Ground state of 24 particles with the Coulomb repulsion 1/r on a prolate spheroid

24 identical classical particles lie on the spheroid ρ² + (z/2)² = 1 (ρ is the distance from the z axis). Each of the 276 pairs adds v = 1/r, with r the straight-line distance. Enclose the lowest energy E₀ over all configurations.

Bounds are rounded outwards (lower ones down, upper ones up). Gaps come from the printed bounds, and shares of the gap are rounded so that they add up.

The tangent in r² at r = 2.89 gives v ≥ 0.51903 − 0.020715r² (rounded outwards). All points lie in a ball of squared radius 4, so Σ_pairs r² ≤ 2304, and E₀ ≥ 95.5. A regular 24-gon at ρ = 1 has the distances 0.261, 0.518, 0.765, 1, 1.218, 1.414, 1.587, 1.732, 1.848, 1.932, 1.983, 2. Unrounded, they give v = 3.83, 1.93, 1.31, 1.00, 0.821, 0.707, 0.630, 0.577, 0.541, 0.518, 0.504, 0.500, so E₀ ≤ 303.

The best of 600 numerical descents (point group C2), with its particles grouped by place on the meridian, and with distances and energies from the unrounded positions:
particles | ρ | z | azimuths φ (°) | nearest r | Σv within
1 | 0.171 | 1.971 | 219 | 0.653 | 0
1 | 0.455 | 1.781 | 32 | 0.653 | 0
3 | 0.61 to 0.73 | 1.37 to 1.59 | 124 203 296 | 0.75 to 0.83 | 2.932
4 | 0.85 to 0.93 | 0.71 to 1.06 | 0 69 140 260 | 0.89 to 0.97 | 4.424
2 | 0.986 | 0.32 to 0.35 | 203 317 | 0.99 to 1.02 | 0.606
2 | 1 | −0.05 to 0.05 | 22 87 | 1.047 | 0.929
2 | 0.986 | −0.35 to −0.32 | 152 266 | 0.99 to 1.02 | 0.606
4 | 0.85 to 0.93 | −1.06 to −0.71 | 40 110 210 329 | 0.89 to 0.97 | 4.424
3 | 0.61 to 0.73 | −1.59 to −1.37 | 174 267 346 | 0.75 to 0.83 | 2.932
1 | 0.455 | −1.781 | 78 | 0.653 | 0
1 | 0.171 | −1.971 | 251 | 0.653 | 0
Pairs between rows add 151.699. The total, verified and rounded up, gives E₀ ≤ 168.56.

Let K(x, x′) = Σ_m K_m(s, s′) cos m(φ − φ′), s being the place on the meridian. If each K_m is a positive semidefinite form in a few functions of s, then Σ_ij K, with i = j included, is a sum of squares. Subtracting it and sharing the one-body terms among the pairs gives E₀ ≥ 276 min [v − 2K(x, x′) + W(x) + W(x′)] with W = −K(x, x)/23. With functions adapted to the trial configuration above, a semidefinite program picks K at sampled positions, and the minimum is then bounded rigorously on small cells that cover all positions. Its dual, the relaxed optimum, is a pair distribution that no configuration need have. The table gives its (uncertified) particle count and mean z in zones cut midway between the rows above. Gaps are relative to 24a|v′(a)| = 26.3, with a = 0.914 the median nearest distance.
functions for m = 0, 1, … | relaxed optimum | lower bound | gap | seconds
6 3 1 | 1.24 at 1.96, 2.28 at 1.84, 1.59 at 1.49, 6.14 at 0.68, 0.77 at 0.48, 0.04 at ≈0, 1.57 at −0.48, 5.4 at −0.74, 1.51 at −1.5, 2.19 at −1.85, 1.27 at −1.96 | 157.4 | 42% | 6.2
7 5 3 2 | 1.42 at 1.97, 0.73 at 1.8, 3.52 at 1.48, 5.03 at 0.66, 0.91 at 0.43, 0.88 at ≈0, 0.59 at −0.4, 5.52 at −0.69, 3.25 at −1.49, 0.6 at −1.81, 1.55 at −1.97 | 164.79 | 14% | 6.5
10 8 6 5 3 1 | 1.47 at 1.99, 0.39 at 1.72, 3.8 at 1.43, 3 at 0.85, 2.76 at 0.41, 1.18 at ≈0, 2.73 at −0.4, 2.89 at −0.84, 4.01 at −1.42, 0.31 at −1.73, 1.46 at −1.99 | 167.98 | 2.2% | 8.4
13 11 10 9 7 5 4 2 | 1 at 1.99, 0.8 at 1.75, 3.21 at 1.52, 3.7 at 0.89, 2.72 at 0.35, 1.12 at ≈0, 2.71 at −0.34, 3.72 at −0.89, 3.25 at −1.52, 0.78 at −1.75, 0.99 at −1.99 | 168.35 | 0.80% | 18
13 12 12 11 10 8 7 5 3 1 | 0.95 at 1.99, 0.91 at 1.76, 3.21 at 1.51, 3.69 at 0.89, 2.47 at 0.36, 1.51 at ≈0, 2.49 at −0.35, 3.66 at −0.88, 3.24 at −1.5, 0.91 at −1.76, 0.96 at −1.99 | 168.36 | 0.76% | 18

Of the best kernel's gap of 0.20 (with shares from unrounded values), 16% is the trial's Σ_ij K, led by m = 3 (5%) and m = 1 (4%). Passing from sampled positions to whole cells loses 48%, and the rest is pairs above the minimum.

The number n of particles with |z| < 2 cos(13π/32) ≈ 0.581 is 6 in the trial and 6.64 in the best kernel's relaxed optimum. Adding up the table's zones by their means would give 6.47, but the cut runs through a zone. Once n is fixed, pairs with two, one or no particles there can have separate minima. For n = 6 a new kernel gives 15 × 0.6101 + 108 × 0.61008 + 153 × 0.60997 ≥ 168.36. One more kernel is made for n = 0 to 5 together and one for n = 7 to 24 together (38 s in all), and each n takes the best bound from any kernel, the earlier ones included:
n | E, at least
0 to 7 | 168.36
8 to 12 | 168.37
13 to 19 | 168.38
20 to 24 | 168.39
No value of n is ruled out. In all, 168.36 ≤ E₀ ≤ 168.56, a gap of 0.76% against the tangent's 278%.